Sums of squares for the gap of a 5-state chain with a matrix-product ground state

On an infinite chain with the states |0⟩, |1⟩, |2⟩, |3⟩, |4⟩, Ω has amplitudes ⋯A(s₁)A(s₂)⋯, where
A(0) = [[0,0,1], [0,0,1], [−1,1,0]]
A(1) = [[0,1,0], [1,1,0], [0,0,1]]
A(2) = [[0,0,1], [0,0,1], [−1,−1,0]]
A(3) = [[0,2,0], [1,−1,0], [0,0,−1]]
A(4) = [[1,0,0], [−1,2,0], [0,0,−2]]
In H = Σhᵢ, each h projects 2 adjacent sites on the kernel of their density matrix in Ω. Bound the bulk gap Δ.

All bounds are rounded outwards (lower ones down, upper ones up). The percentage width comes from the printed bounds, as does the factor after “at least”, which is rounded down.

The entries of A(s₁)A(s₂) give the 2-site states that occur in Ω:
(1,1): −|00⟩ − |02⟩ + |11⟩ + |13⟩ − |14⟩ − |20⟩ − |22⟩ + 2|31⟩ + 2|33⟩ − 2|34⟩ + |44⟩
(1,2): |00⟩ − |02⟩ + |11⟩ − |13⟩ + 2|14⟩ + |20⟩ − |22⟩ + 2|31⟩ − 2|33⟩ + 4|34⟩ + |41⟩ + 2|43⟩
(1,3): |01⟩ − |03⟩ − 2|04⟩ + |10⟩ + |12⟩ + |21⟩ − |23⟩ − 2|24⟩ + 2|30⟩ + 2|32⟩ + |40⟩ + |42⟩
(2,1): −|00⟩ − |02⟩ + |11⟩ + |13⟩ − |20⟩ − |22⟩ − |31⟩ − |33⟩ + 2|34⟩ + 2|41⟩ + 2|43⟩ − 3|44⟩
(2,2): |00⟩ − |02⟩ + 2|11⟩ + |13⟩ + 2|14⟩ + |20⟩ − |22⟩ + 3|33⟩ − 2|34⟩ + |41⟩ − 4|43⟩ + 4|44⟩
(2,3): |01⟩ − |03⟩ − 2|04⟩ + 2|10⟩ + 2|12⟩ + |21⟩ − |23⟩ − 2|24⟩ + |40⟩ + |42⟩
(3,1): |01⟩ + |03⟩ − 2|04⟩ − |10⟩ − |12⟩ − |21⟩ − |23⟩ + |30⟩ + |32⟩ + 2|40⟩ + 2|42⟩
(3,2): −3|03⟩ + 2|04⟩ + |10⟩ − |12⟩ − 2|21⟩ − |23⟩ − 2|24⟩ − |30⟩ + |32⟩ − 2|40⟩ + 2|42⟩
(3,3): |11⟩ − |13⟩ − 2|14⟩ − 2|20⟩ − 2|22⟩ − |31⟩ + |33⟩ + 2|34⟩ − 2|41⟩ + 2|43⟩ + 4|44⟩
They span 9 of 25 dimensions. Products of length 2 span all 3×3 matrices and 3 sites have exactly 9 zero-energy states. So on any longer stretch those differ only by their end indices, and Ω is the infinite chain's only one. The range of h, split into the parts P that it does not mix, is the orthogonal complement, spanned by these vectors:
P₁: |00⟩ − |02⟩ − |20⟩ + |22⟩; |20⟩ + 2|33⟩ + |34⟩ − |41⟩ − |44⟩; |00⟩ + |02⟩ + |11⟩ − |14⟩ + |20⟩ + |22⟩ + |33⟩ + |41⟩ + |43⟩; |00⟩ + |11⟩ + 2|13⟩ − |14⟩ + |20⟩ − |33⟩ − |41⟩; |00⟩ + 2|02⟩ + |13⟩ − |14⟩ − |20⟩ + |31⟩ + |34⟩ + |41⟩ − |43⟩; |00⟩ − 2|11⟩ + 2|13⟩ + |41⟩ + |43⟩ + |44⟩; 2|02⟩ + 2|14⟩ − |20⟩ − |22⟩ − |34⟩ + |43⟩; 2|00⟩ − |11⟩ − |14⟩ + |20⟩ − 2|22⟩ + |33⟩ − |44⟩
P₂: |10⟩ − |12⟩ + |30⟩ − |32⟩; |01⟩ − |04⟩ − |21⟩ − |40⟩ − |42⟩; |01⟩ + |21⟩ + |24⟩ − |40⟩ + |42⟩; |03⟩ + |10⟩ − |12⟩ + |23⟩ − |24⟩; |01⟩ − |03⟩ − |21⟩ + |23⟩ + |40⟩ − |42⟩; |10⟩ − |12⟩ − |30⟩ + |32⟩ + |40⟩ − |42⟩; |01⟩ + |03⟩ + |04⟩ + |21⟩ − |23⟩ − |30⟩ + |32⟩; |03⟩ + |04⟩ + |10⟩ + |12⟩ + |24⟩ + |32⟩ + |42⟩

The transfer map E(X) = ΣA(s)XA(s)ᵀ is [[1,0,0,5,2], [−1,2,3,−1,2], [−1,3,2,−1,2], [3,−2,−2,6,2], [2,0,0,2,6]] on X₁₁,X₁₂,X₂₁,X₂₂,X₃₃ and [[−2,−1,−2,0], [2,−2,−2,0], [−2,0,−2,−1], [−2,0,2,−2]] on X₁₃,X₂₃,X₃₁,X₃₂. From (x + 4)(x + 2)(x + 1)(x − 10)(x² + 2x + 4)(x³ − 8x² + 6x + 9) = 0 its top eigenvalue is λ = 10, with left eigenvector L = [[10,−8,0], [−8,20,0], [0,0,7]] and right R = diag(6, 8, 7). The next in modulus is 6.95, so the correlation length is 2.75.

One site has density matrix [[196,0,84,0,0], [0,281,0,7,−74], [84,0,196,0,0], [0,7,0,905,−646], [0,−74,0,−646,1112]]/2690. A single mode Σₓe^(ikx)(Oₓ − ⟨O⟩)Ω is orthogonal to Ω, so Δ is at most its energy f/S, where f and S are the Fourier sums over all x of ⟨O₀†HOₓ⟩ and of the connected Cₓ = ⟨O₀†Oₓ⟩. Cₓ and S come from unrounded values. The 9 best distinct bounds from the |s⟩⟨t|, with k the best multiple of π/2 or π/3 for each O:
O | ⟨O⟩ | C₀, C₁, C₂ | f | k | S | Δ ≤
|0⟩⟨3| | 0 | 181/538, 91/13450, −0.00157 | 0.40647 + 0.15425 cos k | π | 0.31892 | 0.791
|0⟩⟨4| | 0 | 556/1345, −147/6725, 49/33625 | 0.4845 + 0.1110 cos k | π | 0.4589 | 0.814
|1⟩⟨1| | 0.104 | 0.0935, 0.0113, 0.00571 | 0.1078 + 0.001355 cos k | 0 | 0.1424 | 0.767
|2⟩⟨2| | 98/1345 | 0.0676, 0.00926, 0.00653 | 0.09019 − 0.006480 cos k | 0 | 0.1287 | 0.651
|3⟩⟨3| | 181/538 | 0.223, 0.00313, 0.0171 | 0.2562 − 0.03622 cos k | 0 | 0.3325 | 0.662
|3⟩⟨4| | −0.240 | 0.356, 0.0936, 0.0560 | 0.379 + 0.0481 cos k | 0 | 0.920 | 0.465
|4⟩⟨0| | 0 | 98/1345, −147/6725, 49/33625 | 0.063216 − 0.013857 cos k | π | 3344/28245 | 0.651
|4⟩⟨2| | 0 | 98/1345, −21/1345, 0.00354 | 0.0757 − 0.0132 cos k | π | 0.114 | 0.780
|4⟩⟨3| | −0.240 | 0.279, 0.0936, 0.0560 | 0.248 + 0.0368 cos k | 0 | 0.843 | 0.338
Optimizing a plane wave of one tensor B that replaces the A's on 1, 2, 3 sites (36, 180, 900 parameters, 6 s) gives Δ ≤ 0.0384, 0.0361, 0.0358 at k = 0.

Lower bounds. Let εₘ be the least nonzero level of m consecutive terms with open ends. Terms more than 1 apart commute, so their products are ≥ 0, and ‖h‖ ≤ 1. Squaring the block and adding its translates, as Knabe did, then gives Δ ≥ (mεₘ − 1)/(m − 1), which no length below makes positive. More flexibly, a semidefinite program makes Σᵢⱼhᵢhⱼ/(m − |i − j|) − γΣhᵢ/m + Y⊗1 − 1⊗Y ≥ 0 on the block, where Y acts on the excited states of m − 1 terms, within each class of strings that they connect. Over all translates Y cancels and only distant products are missing, so H² ≥ γH and Δ ≥ γ.
m | largest matrix | εₘ ≥ | unknowns in Y | γ | seconds
2 | 63 | 0.1408 | 72 | fails (≈ −0.30) | 0.08
3 | 313 | 0.1215 | 3422 | 0.0168 | 17

What mattered at m = 3. Each version of that inequality is limited by a worst block state (uncertified), whose products at distance 0, 1, … add up to about the best γ, in units of its energy. With Y = 0 it has 15, 51, 34% of its energy on successive terms, whereas Y forces equal shares.
version | % of its energy in the leading parts of h | products by distance | γ
Y = 0 | P₁: 88, P₂: 12 | 1.000, −1.323, 0.025 | none
no products beyond distance 1 | P₂: 59, P₁: 41 | 1.000, −1.072 | none
full | P₁: 51, P₂: 49 | 1.0000, −1.0194, 0.0362 | 0.0168
The best trial state puts 59, 41% of its energy in P₁, P₂.

So 0.0168 ≤ Δ ≤ 0.0358, a width of 53% of the upper bound. The level ε₃ exceeds Δ by a factor of at least 3.3. A ring of 6 sites has gap 0.0336 (uncertified).